Building the Kantorovich potential of five atoms on 12 sites of a honeycomb lattice

A finite lattice model has five atoms, at most one per site. Along two unit vectors at 60°, the sites are A (4,0), B (1,1), C (2,1), D (4,1), E (0,2), F (2,2), G (3,2), H (0,3), J (1,3), K (3,3), L (1,4), M (2,4):

        A
   B C   D
  E   F G
   H J   K
      L M

The soft-core pair energy 100/(1 + r⁶/64) is rounded to w = 98, 70, 50, 16, 8, 4, 3 at squared distances r² = 1, 3, 4, 7, 9, 12, 13. The mean occupations are ρ = A 0.15, B 0.95, C 0.6, D 0.15, E 0.75, F 0.35, G 0.2, H 0.95, J 0.5, K 0.1, L 0.2, M 0.1. A plan is a mixture of configurations (lists of occupied sites) with these means, and V is the least mean repulsion of any plan. No quantum state with these occupations has less.

The pair energies are
   B  C  D  E  F  G  H  J  K  L  M
A 16 70 98  4 50 70  3  8 16  3  4
B    98  8 98 70 16 70 50  4  8  3
C       50 70 98 70 50 70 16 16  8
D           3 70 98  4 16 70  8 16
E             50  8 98 70  3 16  4
F                98 70 98 70 70 50
G                   16 70 98 50 70
H                      98  8 70 16
J                         50 98 70
K                            70 98
L                               98

Given any potential u on the sites, call a configuration's repulsion minus its sum of u its net energy. If c is the lowest of the 792 net energies, averaging gives V ≥ c + Σ u_i ρ_i. Start from u = 0. The lowest configurations are ABDHM, ABEKL, ABHKM, so V ≥ c = 16 + 98 + 3 + 4 + 8 + 70 + 3 + 4 + 16 + 16 = 238.

If every lowest configuration has at most k atoms in a set S, but ρ(S) > k, raising u on S by δ gains δ(ρ(S) − k), until a fuller configuration ties. Each step scans many sets for an S with a large gain. It lists the configurations that are lowest, then one that ties with them soonest and its present net energy.
1. S = BCEFHJL has ρ = 4.3 but gets at most 3 from ABDHM, ABEKL, ABHKM. ABEJL has 4 there, at 371, so δ = 133. Now u = (0, 133, 133, 0, 133, 133, 0, 133, 133, 0, 133, 0), c = −161, V ≥ 410.9.
2. S = BCEFGHJ has ρ = 4.3 but gets at most 3 from ABEJL, ABEKL. BCEGL has 4 there, at 450 − 133 − 133 − 133 − 133 = −82, so δ = 79. Now u = (0, 212, 212, 0, 212, 212, 79, 212, 212, 0, 133, 0), c = −398, V ≥ 513.6.
3. S = ABCDEFGHJKM has ρ = 4.8 but gets 4 from ABEJL, BCEGL, BEGHL. ABEFJ has 5 there, at 514 − 212 − 212 − 212 − 212 = −334, so δ = 64. Now u = (64, 276, 276, 64, 276, 276, 143, 276, 276, 64, 133, 64), c = −654, V ≥ 564.8.
4. S = BCEFHJ has ρ = 4.1 but gets at most 4 from ABEFJ, ABEJL, BCDHJ, BCEGL, BCHJK, BEGHL, CEFHM. BCEFH has 5 there, at 772 − 276 − 276 − 276 − 276 − 276 = −608, so δ = 46. Now u = (64, 322, 322, 64, 322, 322, 143, 322, 322, 64, 133, 64), c = −838, V ≥ 569.4.
5. S = L has ρ = 0.2 but gets none from ABEFJ, BCDHJ, BCEFH, BCEFJ, BCEHJ, BCFHJ, BCHJK, BEFHJ, CEFHJ, CEFHM. BCEFL has 1 there, at 594 − 322 − 322 − 322 − 322 − 133 = −827, so δ = 11. Now u = (64, 322, 322, 64, 322, 322, 143, 322, 322, 64, 144, 64), c = −838, V ≥ 571.6.
6. S = ABGHM has ρ = 2.35 but gets at most 2 from ABEFJ, BCDHJ, BCEFH, BCEFJ, BCEFL, BCEHJ, BCEHL, BCEJL, BCFHJ, BCHJK, BEFHJ, CEFHJ, CEFHM. ABEHJ has 3 there, at 515 − 64 − 322 − 322 − 322 − 322 = −837, so δ = 1. Now u = (65, 323, 322, 64, 322, 322, 144, 323, 322, 64, 144, 65), c = −840, V ≥ 571.95.

The lowest configurations can now be mixed into ρ, and such a plan attains the bound:
probability | configuration | repulsion | sum of u
0.2 | BCEHL | 98 + 98 + 70 + 8 + 70 + 50 + 16 + 98 + 16 + 70 = 594 | 1434
0.2 | BEFGH | 98 + 70 + 16 + 70 + 50 + 8 + 98 + 98 + 70 + 16 = 594 | 1434
0.15 | BCDHJ | 98 + 8 + 70 + 50 + 50 + 50 + 70 + 4 + 16 + 98 = 514 | 1354
0.1 | ABEHJ | 16 + 4 + 3 + 8 + 98 + 70 + 50 + 98 + 70 + 98 = 515 | 1355
0.1 | BCHJK | 98 + 70 + 50 + 4 + 50 + 70 + 16 + 98 + 8 + 50 = 514 | 1354
0.05 | ABEFJ | 16 + 4 + 50 + 8 + 98 + 70 + 50 + 50 + 70 + 98 = 514 | 1354
0.05 | BCEHJ | 98 + 98 + 70 + 50 + 70 + 50 + 70 + 98 + 70 + 98 = 772 | 1612
0.05 | BCEHM | 98 + 98 + 70 + 3 + 70 + 50 + 8 + 98 + 4 + 16 = 515 | 1355
0.05 | BEFHJ | 98 + 70 + 70 + 50 + 50 + 98 + 70 + 70 + 98 + 98 = 772 | 1612
0.05 | CEFHM | 70 + 98 + 50 + 8 + 50 + 98 + 4 + 70 + 50 + 16 = 514 | 1354
Hence V = 0.2·594 + 0.2·594 + 0.15·514 + 0.1·515 + 0.1·514 + 0.05·514 + 0.05·772 + 0.05·515 + 0.05·772 + 0.05·514 = 571.95, which is 83.15 below the mean field, Σ_{i<j} w_ij ρ_i ρ_j = 655.1. Relative to that 83.15, the gap was 402% initially, 194% after step 1, 8.6% after step 3 and 0.42% after step 5.